Anticommutation bounds for Ising bonds with mixed axes on a polyhedron of 4 triangles and 9 quadrilaterals

With Pauli matrices X, Y, Z on 13 sites, H is the sum of
3XᵢXⱼ on i–j = 3–10, 3–12, 5–8, 5–12, 7–8, 7–10, 8–9, 8–13, 9–10, 10–11, 11–12, 12–13
ZᵢZⱼ on i–j = 1–2, 1–4, 1–6, 2–3, 2–7, 3–4, 4–5, 5–6, 6–7, 9–11, 9–13, 11–13
Bound its lowest eigenvalue E₀.

Bounds, including those on the stars' eigenvalues, are rounded outwards (lower ones down, upper ones up). Percentages come from the printed bounds.

The 24 terms alone give E₀ ≥ −12×3 − 12×1 = −48. If strings P anticommute in pairs, (Σ cP)² = Σ c². Split H into such groups, and add up their minima:
  3X₃X₁₀ + Z₂Z₃ ≥ −√10
  3X₃X₁₂ + Z₃Z₄ ≥ −√10
  3X₅X₈ + Z₄Z₅ ≥ −√10
  3X₅X₁₂ + Z₅Z₆ ≥ −√10
  3X₇X₈ + Z₂Z₇ ≥ −√10
  3X₇X₁₀ + Z₆Z₇ ≥ −√10
  3X₈X₁₃ + Z₉Z₁₃ ≥ −√10
  3X₉X₁₀ + Z₉Z₁₁ ≥ −√10
  3X₁₀X₁₁ + Z₁₁Z₁₃ ≥ −√10
  the 6 terms left, one by one, ≥ −12
So E₀ ≥ −9×√10 − 3×3 − 3×1 ≥ −40.461.

Halving some terms between two groups does better:
  3X₃X₁₀ + Z₃Z₄ ≥ −√10
  3X₃X₁₂ + Z₂Z₃ ≥ −√10
  3X₅X₈ + Z₅Z₆ ≥ −√10
  3X₅X₁₂ + Z₄Z₅ ≥ −√10
  3X₇X₈ + Z₆Z₇ ≥ −√10
  3X₇X₁₀ + Z₂Z₇ ≥ −√10
  3X₈X₉ + 0.5Z₉Z₁₁ ≥ −√9.25
  3X₈X₁₃ + 0.5Z₉Z₁₃ ≥ −√9.25
  3X₉X₁₀ + 0.5Z₉Z₁₁ ≥ −√9.25
  3X₁₀X₁₁ + 0.5Z₁₁Z₁₃ ≥ −√9.25
  3X₁₁X₁₂ + 0.5Z₁₁Z₁₃ ≥ −√9.25
  3X₁₂X₁₃ + 0.5Z₉Z₁₃ ≥ −√9.25
  Z₁Z₂ ≥ −1
  Z₁Z₄ ≥ −1
  Z₁Z₆ ≥ −1
So E₀ ≥ −6×√10 − 6×√9.25 − 3×1 ≥ −40.222.

Or split H into stars, each with half of each of one site's bonds. Their lowest eigenvalues are at least −1.5 for {1,2,4,6}, −3.163 for {3,5,7,9,11,13} and −6 for {8,10,12}, so E₀ ≥ −42.978.

From above, take a stabilizer state with X₃X₁₀ = X₃X₁₂ = X₅X₈ = X₅X₁₂ = X₇X₈ = X₈X₉ = X₈X₁₃ = X₁₀X₁₁ = Z₁Z₂ = Z₁Z₄ = Z₁Z₆ = −1. Then X₇X₁₀ = X₃X₁₀·X₃X₁₂·X₅X₈·X₅X₁₂·X₇X₈ = −1, X₉X₁₀ = X₃X₁₀·X₃X₁₂·X₅X₈·X₅X₁₂·X₈X₉ = −1, X₁₁X₁₂ = X₃X₁₀·X₃X₁₂·X₁₀X₁₁ = −1 and X₁₂X₁₃ = X₅X₈·X₅X₁₂·X₈X₁₃ = −1. The other 9 terms average 0, as each anticommutes with one of these (Z₂Z₃ with X₃X₁₀, Z₂Z₇ with X₇X₈, Z₃Z₄ with X₃X₁₀, Z₄Z₅ with X₅X₈, Z₅Z₆ with X₅X₈, Z₆Z₇ with X₇X₈, Z₉Z₁₁ with X₈X₉, Z₉Z₁₃ with X₈X₉, …). So E₀ ≤ −12×3 − 3×1 = −39.

A Lanczos vector on 8192 states certifies E₀ ≤ −40.08854. Relative to that upper bound, the groups are 0.33% off, the stars 7.2% and the stabilizer state 2.7%. A moment bound minimizes ⟨H⟩ requiring only ⟨O†O⟩ ≥ 0, for O in the span of 1 and:
  the 39 single Paulis (18 moments after symmetry): E₀ ≥ −46.501, 16% off
  the 24 terms, knowing only which anticommute (Lovász): E₀ ≥ −40.222, 0.33% off
  the terms, with their true products (50 moments): E₀ ≥ −40.0890, 0.0011% off
  + all strings on a site or bond (96 moments): E₀ ≥ −40.0886, <0.001% off
  + products of touching terms (219 moments, 0.2 s): E₀ ≥ −40.0886, <0.001% off
  + products of any two terms (880 moments, 10 s): E₀ ≥ −40.0886, <0.001% off

Uncertified means of each type of term:
term | Lovász | last relaxation | a ground state
XX | −0.968 | −0.971 | −0.971
ZZ | −0.449 | −0.426 | −0.426